N-representability conditions beyond T1 and T2: two Cl–O σ bonds and two lone pairs of dichlorine monoxide with its Cl1–O and O–Cl3 bonds stretched to 2.55 Å

Dichlorine monoxide (Cl₂O, SMILES ClOCl, with its heavy atoms numbered from the left), with its Cl1–O and O–Cl3 bonds stretched from 1.69 to 2.55 Å. It lies in the yz plane. We keep 8 electrons in 6 localized RHF/6-31G orbitals, and freeze the other 34. Filled in the mean field: 1 = σ(Cl1–O), 2 = σ(O–Cl3), 3 = px(O), 4 = p(Cl1). Empty: 5 = σ*(Cl1–O), 6 = σ*(O–Cl3).

H = Σ h_pq E_pq + ½ Σ (pq|rs)(E_pq E_rs − δ_qr E_ps), where E_pq = a_p†a_q + b_p†b_q, and a and b annihilate up and down electrons. Our bounds are for this finite model, defined by these rounded integrals, with h_pq = h_qp, (pq|rs) = (qp|rs) = (rs|pq) and all others zero. Repulsion integrals under 3 were replaced by their mean field. All energies are in millihartree.
h11 = −3146, h22 = −2828, h33 = −3679, h44 = −2417, h55 = −3062, h66 = −2698, h12 = 37, h14 = 1, h15 = 574, h16 = −9, h24 = −36, h25 = −6, h26 = −892, h46 = −11, h56 = 40
(11|11) = 447, (11|22) = 324, (11|33) = 472, (11|44) = 331, (11|55) = 447, (11|66) = 321, (22|22) = 447, (22|33) = 472, (22|44) = 165, (22|55) = 321, (22|66) = 447, (33|33) = 819, (33|44) = 198, (33|55) = 473, (33|66) = 473, (44|44) = 535, (44|55) = 351, (44|66) = 161, (55|55) = 461, (55|66) = 320, (66|66) = 461
(12|12) = 11, (13|13) = 20, (14|14) = 14, (15|15) = 207, (16|16) = 10, (23|23) = 20, (25|25) = 10, (26|26) = 207, (35|35) = 21, (36|36) = 21, (45|45) = 17, (56|56) = 11
(11|12) = −5, (11|15) = −69, (11|24) = 5, (11|25) = 3, (11|26) = 142, (11|56) = −4, (22|12) = −5, (22|15) = −142, (22|16) = −3, (22|26) = 69, (22|46) = 9, (22|56) = −4, (33|12) = −12, (33|15) = −249, (33|24) = 8, (33|26) = 249, (33|46) = 8, (33|56) = −12, (44|12) = 3, (44|15) = 131, (44|16) = 4, (44|25) = 4, (44|26) = 35, (44|46) = −16, (44|56) = 4, (55|12) = −4, (55|15) = −60, (55|16) = 3, (55|24) = 4, (55|25) = 3, (55|26) = 145, (55|46) = −3, (55|56) = −4, (66|12) = −4, (66|15) = −145, (66|16) = −3, (66|25) = −3, (66|26) = 60, (66|46) = 10, (66|56) = −4
(12|15) = 7, (12|16) = 10, (12|25) = −10, (12|26) = −7, (12|56) = −10, (13|35) = −20, (14|45) = 15, (15|24) = −3, (15|26) = −98, (15|46) = −10, (15|56) = 9, (16|25) = −10, (16|56) = −10, (23|36) = 20, (24|26) = 7, (25|56) = 10, (26|56) = −9

We want a narrow window on the energy E of the lowest singlet. What should we reach for if even the three-index conditions T1 and T2 aren't enough? The variational 2-RDM (two-electron reduced density matrix) lower bound, or bootstrap, is a semidefinite program. Its unknowns are the one- and two-body moments (expectation values), and it minimizes ⟨H⟩ under conditions that the true state meets. The moments that it finds, the minimizer, need not be those of any state. They can be taken real, and averaged over spin rotations and the changes of orbitals' signs that leave H unchanged. We start with the sum rules ⟨N⟩ = 8, ⟨E_pq N⟩ = 8⟨E_pq⟩ and ⟨S²⟩ = 0, and with ⟨O†O⟩ ≥ 0 for every O that removes two electrons (the P condition), adds two (Q) or moves one (G). Once we have added the three-index conditions, we set a target for the gap. At each step we try several further conditions, and keep the cheapest that meets the target, or else the cheapest that gains at least three quarters as much as the best.

For orbital 1, say, α1 = a1†a1, β1 = b1†b1, α1′ = 1 − α1, n1 = E11, m1 = 2 − n1, S1 is its spin, and z1 projects on zero occupation. A configuration lists the number of electrons in each orbital. The upper bound comes from a trial state, here the lowest singlet eigenvector, at −14421.138. Its main configurations, with their weights rounded down, are 222200 52.4%, 202202 16.1%, 022220 16.0%, 112211 8.5%, 002222 5.5%, 212210 0.21%. Numbers are computed in floating point unless they are called proved. Proved bounds are rounded outwards. Unproved energies and gains can be off by 1 in their last digit, as we round them so that they add up. Working uses the printed numbers, an expectation value given without working uses the unrounded moments, and a 0 may be a small number rounded.

P, Q and G give −14429.606, which leaves a gap of 8.468. We show a few of the moments, rounded, in units of 10⁻⁴. We mostly pick ones that differ a lot from the trial state's, or that a test below depends on.
moment | meaning | trial state | minimizer
m2 | holes in σ(O–Cl3) | 5287 | 4703
m3 | holes in px(O) | 16 | 1713
m4 | holes in p(Cl1) | 53 | 1453
S1·S2 | spin correlation of σ(Cl1–O) and σ(O–Cl3) | −514 | −191
S3·S4 | spin correlation of px(O) and p(Cl1) | 0 | −464
E51 | an electron from σ(Cl1–O) to σ*(Cl1–O) | 112 | 334
E62 | an electron from σ(O–Cl3) to σ*(O–Cl3) | −78 | 342
Against the trial state, the minimizer changes the terms of H that move no electrons by +22.99. Among the others, it saves most on moving an electron from σ(Cl1–O) to σ*(Cl1–O) (−33.48), then an electron from σ(O–Cl3) to σ*(O–Cl3) (−18.70), then two electrons from σ(Cl1–O) and σ(O–Cl3) to σ*(Cl1–O) and σ*(O–Cl3) (−15.01).
With K = n5 + n6 electrons excited, ⟨K(K − 1)⟩/⟨K⟩ would be 1 for double excitations alone. It is 1.43 in the trial state and 1.68 in the minimizer, whose excitations come in larger bunches.

Erdahl's T1 condition is ⟨O†O + OO†⟩ ≥ 0 for any sum O of products of three annihilators. The three-body terms cancel. T2 is like T1, but for products of a creator followed by two annihilators. The negative eigenvalues of the whole T1 matrix, over spin orbitals, add up to −1988 in those units, with most weight on products of the orbitals 126 (15%), 266 (15%), 125 (13%) and 256 (12%). Those of T2 add up to −27529, led by 1†26 (5%), 5†26 (5%), 2†25 (5%) and 2†26 (5%).

To find the numbered tests, we scan thousands of simple inequalities at the minimizer, and pick a few that it breaks, favouring short ones with a large estimated gain.

(1) This tests the amplitude for moving two electrons from σ(O–Cl3) and σ*(Cl1–O) to σ(Cl1–O) and σ*(O–Cl3) with the T2 operators u = b2†a2a6, v = b1†a1a6 and w = b1†a2a5, writing (u,v) for ⟨u†v + vu†⟩.
(u,u) = ⟨α2β2′α6 + α2′β2α6′⟩ = ⟨½ m2 − z2 + ⅔ S2·S6⟩ = ½(4703) − 2113 + ⅔(13) ≈ 247
(v,v) = ⟨α1β1′α6 + α1′β1α6′⟩ = ⟨½ m1 − z1 + ⅔ S1·S6⟩ = ½(4448) − 1875 + ⅔(70) ≈ 396
(w,w) = ⟨β1′α2α5 + β1α2′α5′⟩ = ⟨½ m2 − ¼ m1m2 + ¼ m1n5 − ¼ m2n5 + ⅓ S1·S2 + ⅓ S1·S5 + ⅓ S2·S5⟩ = ½(4703) − ¼(3234) + ¼(8829) − ¼(4407) + ⅓(−191) + ⅓(−38) + ⅓(18) ≈ 2578
(u,v) = ⟨−a1†b2†b1a2⟩ = ⟨⅔ S1·S2⟩ = ⅔(−191) ≈ −127
(u,w) = ⟨−a6†b1†b2a5⟩ = ⟨−⅓ E12E65 − ⅙ E62E15⟩ = −⅓(3588) − ⅙(−1227) = −991.5
(v,w) = ⟨a1†a6†a5a2⟩ = ⟨⅙ E12E65 − ⅙ E62E15⟩ = ⅙(3588) − ⅙(−1227) = 802.5
For O = 2u − v + w, (O,O) = 4(247) + 396 + 2578 − 4(−127) + 4(−991.5) − 2(802.5) = −1101, which is impossible. The trial state gives 118.

T2′ extends T2 by letting each of its two squares add its own single annihilators, on any of the same orbitals, to O.
Adding all of T1, which costs 2695, leaves 7.059. Adding all of T2′ as well, which costs 30201, leaves 0.897.

Step 1. Together they give −14422.035, which leaves a gap of 0.897. We set a target of 0.04.
moment | meaning | trial state | minimizer
m3 | holes in px(O) | 16 | 443
m3n5 | holes in px(O) times electrons in σ*(Cl1–O) | 21 | 527
m3n6 | holes in px(O) times electrons in σ*(O–Cl3) | 19 | 432
E51 | an electron from σ(Cl1–O) to σ*(Cl1–O) | 112 | 86
E62 | an electron from σ(O–Cl3) to σ*(O–Cl3) | −78 | 18
Against the trial state, the minimizer changes the terms of H that move no electrons by +0.62. Among the others, it saves most on moving an electron from σ(Cl1–O) to σ*(Cl1–O) (−7.18), then an electron from σ(O–Cl3) to σ*(O–Cl3) (−4.03), then two electrons from σ(Cl1–O) and σ(O–Cl3) to σ*(Cl1–O) and σ*(O–Cl3) (−3.94).

We can ask that a few orbitals have a positive reduced density matrix, with only the electron numbers and spins that the other orbitals can complete. Its higher moments are new unknowns, shared with any other condition on those orbitals.
A condition's cost is its number of Lagrange multipliers: one for an equation or inequality, and r(r + 1)/2 for each spin block with r rows, which makes 2034 for P, Q and G. Its least eigenvalue is that of its matrix at the current minimizer, in the moments' units, with a row for each distinct product of operators. Its gain is the rise in the bound when we add it and solve again. A density matrix has a row for each allowed state. Higher moments are chosen to make the least eigenvalue as large as possible, even where kept conditions share them.
To search for good orbitals for a type and size of condition, we find its least eigenvalue on up to 20 sets, and try those where it is lowest.
condition | cost | least eigenvalue | gain
density matrix of {1,2,6} | 91 | −0.80 | 0.031
density matrix of {1,2,4,6} | 507 | −0.68 | 0.102
density matrix of {1,2,5,6} | 507 | −1.7 | 0.239
density matrix of {1,4,5,6} | 507 | −0.72 | 0.099
density matrices of all triples | 1820 | −0.84 | 0.035
We keep the density matrix of {1,2,5,6}, and the gap falls to 0.658.

Step 2.
moment | meaning | trial state | minimizer
m3 | holes in px(O) | 16 | 250
m3n5 | holes in px(O) times electrons in σ*(Cl1–O) | 21 | 301
S3·S5 | spin correlation of px(O) and σ*(Cl1–O) | 0 | −61
E51 | an electron from σ(Cl1–O) to σ*(Cl1–O) | 112 | 102
E61E52 | electrons from σ(Cl1–O) to σ*(O–Cl3) and from σ(O–Cl3) to σ*(Cl1–O) | 4532 | 4336

The Brillouin conditions are ⟨[H, E_pq]⟩ = 0, which holds in any eigenstate.
condition | cost | least eigenvalue | gain
Brillouin conditions | 15 | – | 0.002
density matrix of {2,3,6} | 91 | −0.08 | 0.008
density matrix of {1,2,4,6} | 507 | −0.37 | 0.084
density matrix of {1,4,5,6} | 507 | −0.26 | 0.091
density matrix of {2,4,5,6} | 507 | −0.39 | 0.071
We keep the density matrix of {1,4,5,6}, and the gap falls to 0.567.

Step 3.
moment | meaning | trial state | minimizer
m3 | holes in px(O) | 16 | 213
m3n5 | holes in px(O) times electrons in σ*(Cl1–O) | 21 | 264
S3·S5 | spin correlation of px(O) and σ*(Cl1–O) | 0 | −51
E51 | an electron from σ(Cl1–O) to σ*(Cl1–O) | 112 | 104
E61E52 | electrons from σ(Cl1–O) to σ*(O–Cl3) and from σ(O–Cl3) to σ*(Cl1–O) | 4532 | 4343

condition | cost | least eigenvalue | gain
density matrix of {2,3,6} | 91 | −0.06 | 0.007
density matrix of {1,2,4,6} | 507 | −0.31 | 0.093
density matrix of {1,3,4,5} | 507 | −0.20 | 0.079
density matrix of {2,4,5,6} | 507 | −0.32 | 0.074
We keep the density matrix of {1,2,4,6}, and the gap falls to 0.474.

Step 4.
moment | meaning | trial state | minimizer
m3 | holes in px(O) | 16 | 200
m3n5 | holes in px(O) times electrons in σ*(Cl1–O) | 21 | 245
m3n6 | holes in px(O) times electrons in σ*(O–Cl3) | 19 | 202
E51 | an electron from σ(Cl1–O) to σ*(Cl1–O) | 112 | 97
E61E52 | electrons from σ(Cl1–O) to σ*(O–Cl3) and from σ(O–Cl3) to σ*(Cl1–O) | 4532 | 4391
Against the trial state, the minimizer changes the terms of H that move no electrons by −0.08. Among the others, it saves most on moving an electron from σ(Cl1–O) to σ*(Cl1–O) (−2.88), then two electrons from σ(Cl1–O) and σ(O–Cl3) to σ*(Cl1–O) and σ*(O–Cl3) (−2.00), then an electron from σ(O–Cl3) to σ*(O–Cl3) (−1.70).

condition | cost | least eigenvalue | gain
density matrix of {2,3,6} | 91 | −0.14 | 0.013
density matrix of {1,2,3,5} | 507 | −0.13 | 0.020
density matrix of {1,3,4,5} | 507 | −0.10 | 0.065
density matrix of {1,3,5,6} | 507 | −0.14 | 0.024
density matrix of {2,3,5,6} | 507 | −0.15 | 0.078
The last addition has raised the gain of the density matrix of {2,3,6} from 0.007 to 0.013. We keep the density matrix of {2,3,5,6}, and the gap falls to 0.396.

We stop here, at our limit of four steps.

These four additions cost 2028, and fall short of the target. Leaving out each addition in turn would lose 0.306, 0.113, 0.118 and 0.078. With our additions but without T2′, the gap would be 0.604.

For the conditions that we kept, the Lagrange multipliers write H as a constant plus terms with nonnegative expectation values (a sum-of-squares certificate, too long to print). Rounding them and the trial state, checking in exact arithmetic and rounding the result outwards proves −14421.535 ≤ E ≤ −14421.138.
Evaluating the certificate in the trial state shows where the remaining gap is, rounded so as to add up: 0.027 in Q, 0.137 in G, 0.003 in all of T1, 0.110 in all of T2′, 0.030 in the density matrix of {1,2,5,6}, 0.023 in the density matrix of {1,4,5,6}, 0.035 in the density matrix of {1,2,4,6} and 0.031 in the density matrix of {2,3,5,6}. The other condition has under 0.001.